Frustrating spins 1/2 and 3/2 on a hexagonal bipyramid

Sites 1…6 have spin s = 1/2; sites 7, 8 have spin s = 3/2. H = Σ J Sᵢ·Sⱼ over 18 bonds:
J = 2 on 1–2, 1–6, 2–3, 3–4, 4–5, 5–6
J = 1 on 2–7, 2–8, 4–7, 4–8, 6–7, 6–8
J = x on 1–7, 1–8, 3–7, 3–8, 5–7, 5–8
As x rises from 0, bound the first point x* at which the ground state's total spin changes.

Bounds are rounded outwards (lower ones down, upper ones up), and the intercepts and slopes of the states' lines are rounded up. Percentages come from the printed bounds.

Write H = A + xB. For x ≤ 0, Lieb–Mattis applies to the sublattices {1,3,5,7,8} and {2,4,6}, of spins 3×1/2 + 2×3/2 = 9/2 and 3×1/2 = 3/2, so S = 3. Let E be the lowest energy with S = 3, and F that of the other 6 sectors. Certified diagonalization (<0.1 s) gives, at x = 0:
S | multiplets | energy ≥ | slope ⟨B⟩ ≤
0 | 20 | −5.606 | 0.001
1 | 49 | −6.815 | 1.395
2 | 55 | −8.146 | 2.848
3 | 42 | −9.534 | 4.332
4 | 22 | −4.973 | 4.328
5 | 7 | 0.787 | 4.459
6 | 1 | 7.499 | 4.501

Split B into solvable pieces, with S(…) summing spins:
  S(7,8)·S(1,3,5) ≥ −(3/2)×(3 + 1) = −6
So B ≥ −6. By Weyl, F ≥ −8.146 − 6x while E's state at x = 0 gives E ≤ −9.533 + 4.332x, so x* ≥ 1.387/10.332 ≥ 0.134.

E and F are concave, so they lie above their chords and below their states' lines ⟨A⟩ + x⟨B⟩. The spin holds while one of E's lines is under F's chords, and has changed once one of F's lines is under E's chords. A coarse scan first finds the spin changed at x = 0.5, so start there.
x = 0.5: E ≥ −7.4 with line −9.486 + 4.175x, and F ≥ −7.748 (S = 2) with line −7.527 − 0.439x.
  −9.486 + 4.175x minus F's chord is −1.34 at 0 and 0.3495 at 0.5, so x* ≥ 0.5×1.34/1.6895 ≥ 0.396.
  −7.527 − 0.439x minus E's chord is 2.007 at 0 and −0.3465 at 0.5, so x* ≤ 0.5×2.007/2.3535 ≤ 0.427.
x = 0.41: E ≥ −7.7774 with line −9.5074 + 4.2196x, and F ≥ −7.7115 (S = 2) with line −7.5627 − 0.3627x.
  [0, 0.41] is safe: at worst, at 0.41, −7.777 < −7.712.
  −9.5074 + 4.2196x minus F's chord is −0.065864 at 0.41 and 0.3504 at 0.5, so x* ≥ 0.41 + 0.09×0.065864/0.416264 ≥ 0.4242.
  −7.5627 − 0.3627x minus E's chord is 0.065993 at 0.41 and −0.34405 at 0.5, so x* ≤ 0.41 + 0.09×0.065993/0.410043 ≤ 0.4245.

So 0.4242 ≤ x* ≤ 0.4245. The width is 0.071% of the lower end, and Weyl's bound reached 32% of that end. To first order in x, S = 0 would cross at (−5.606 + 9.534)/(4.332 − 0.001) ≈ 0.907. Classical spins start to cant near 0.400. Further diagonalization finds a ground state with S = 2 at x = 0.426 and 0.5; S = 0 or 1 (tied to rounding) at x = 1; S = 0 at x = 1.5, 2, 3, 5 and 10.